Three spin-½ fermions in a harmonic trap with a barrier, in one dimension

Three spin-½ fermions (ħ = m = 1) move in the continuum on the whole line, in the potential v(x) = 0.25x² + exp(−(x − 0.5)²). They have the Rydberg-dressed repulsion w(r) = 1/[1 + r⁶]. E is the lowest doublet, and E′ the lowest quartet.

Bounds, including those on orbital energies, are rounded outwards (lower ones down, upper ones up). Gaps come from the printed numbers.

Cutting the line at ±6 with Neumann conditions can only lower E, and v ≥ 9.000 outside. With one, two or three particles out there, their repulsion dropped and the rest bounded as below, the energy is at least 2.099 + 9.000 = 11.099, 0.817 + 2 × 9.000 = 18.817 or 3 × 9.000 = 27.000. So a lower bound for |x| < 6 holds on the whole line, up to 11.099.

Inside the cuts, orbitals 1 to 4 have energies of at least 0.817, 1.405, 1.988, 2.676. Dropping w gives E ≥ 2 × 0.817 + 1.405 = 3.039.

A preliminary trial state gives E ≤ 3.87. Bazley's inequality w ≥ P[P(w + c)⁻¹P]⁻¹P − c holds for any projection P and shift c > 0. If P keeps the orbital products with energy under the cutoff 3.87 + 3c, all others stay at or above 3.87, and a finite matrix gives the bound. Projected singly, the pairs in the orbitals (1,1,2), even or odd under exchange, would trade means for harmonic means:
pair | number | ⟨w⟩ | 1/⟨1/(w + 0.1)⟩ − 0.1
(1,1) even | 1 | 0.602 | 0.234
(1,2) odd | 1.5 | 0.265 − 0.160 ≈ 0.105 | 0.031
(1,2) even | 0.5 | 0.265 + 0.160 ≈ 0.425 | 0.113
First order is about 3.039 + 0.602 + 1.5 × 0.105 + 0.5 × 0.425 ≈ 4.011. The cutoff 4.17 keeps three doublets and gives 3.437. The best trial state's main configurations in the first eight orbitals have these uncertified weights.
orbitals | energy | in that matrix's lowest state | in the best trial state
(1,1,2) | 2 × 0.817 + 1.405 = 3.039 | 0.9811 | 0.8948
(1,1,3) | 2 × 0.817 + 1.988 = 3.622 | 0.0145 | 0.0407
(1,2,3) | 0.817 + 1.405 + 1.988 = 4.210 | left out | 0.0282
(1,1,4) | 2 × 0.817 + 2.676 = 4.310 | left out | 0.0146
(2,3,3) | 1.405 + 2 × 1.988 = 5.381 | left out | 0.0059
(1,2,4) | 0.817 + 1.405 + 2.676 = 4.898 | left out | 0.0055
(2,2,3) | 2 × 1.405 + 1.988 = 4.798 | left out | 0.0029
all others | – | 0.0044 | 0.0074

Rayleigh–Ritz with walls at ±6 gives upper bounds, and gaps are relative to w's effect, 0.821.
c | cutoff | Neumann states | lower | upper | gap | time
0.1 | 4.17 | 3 | 3.43 | 3.97 | 66% | 80 ms
0.5 | 5.37 | 11 | 3.75 | 3.90 | 18% | 90 ms
1 | 6.87 | 36 | 3.840 | 3.866 | 3.2% | 90 ms
2 | 9.87 | 120 | 3.8558 | 3.8608 | 0.61% | 0.14 s
3 | 12.87 | 298 | 3.8578 | 3.8603 | 0.30% | 0.22 s
5 | 18.87 | 910 | 3.8589 | 3.8601 | 0.15% | 1.1 s
So 3.8589 ≤ E ≤ 3.8601. The trial state has ⟨Σw⟩ ≈ 0.692 and largest natural occupations 1.962, 0.999, 0.031, 0.006.

The same method encloses the other state.
state | bound without w (inside the cuts) | main orbitals and weight | lower | upper | minus E
lowest quartet | 4.210 | (1,2,3), 98% | 4.55408 | 4.55440 | [0.69398, 0.69550]

Other repulsions give:
w | E | E′ − E
0.1/[1 + r⁶] | [3.13558, 3.13564] | [1.11470, 1.11477]
0.25/[1 + r⁶] | [3.27191, 3.27215] | [1.03398, 1.03427]
0.5/[1 + r⁶] | [3.48377, 3.48447] | [0.90978, 0.91063]
1.5/[1 + r⁶] | [4.1736, 4.1787] | [0.51572, 0.52169]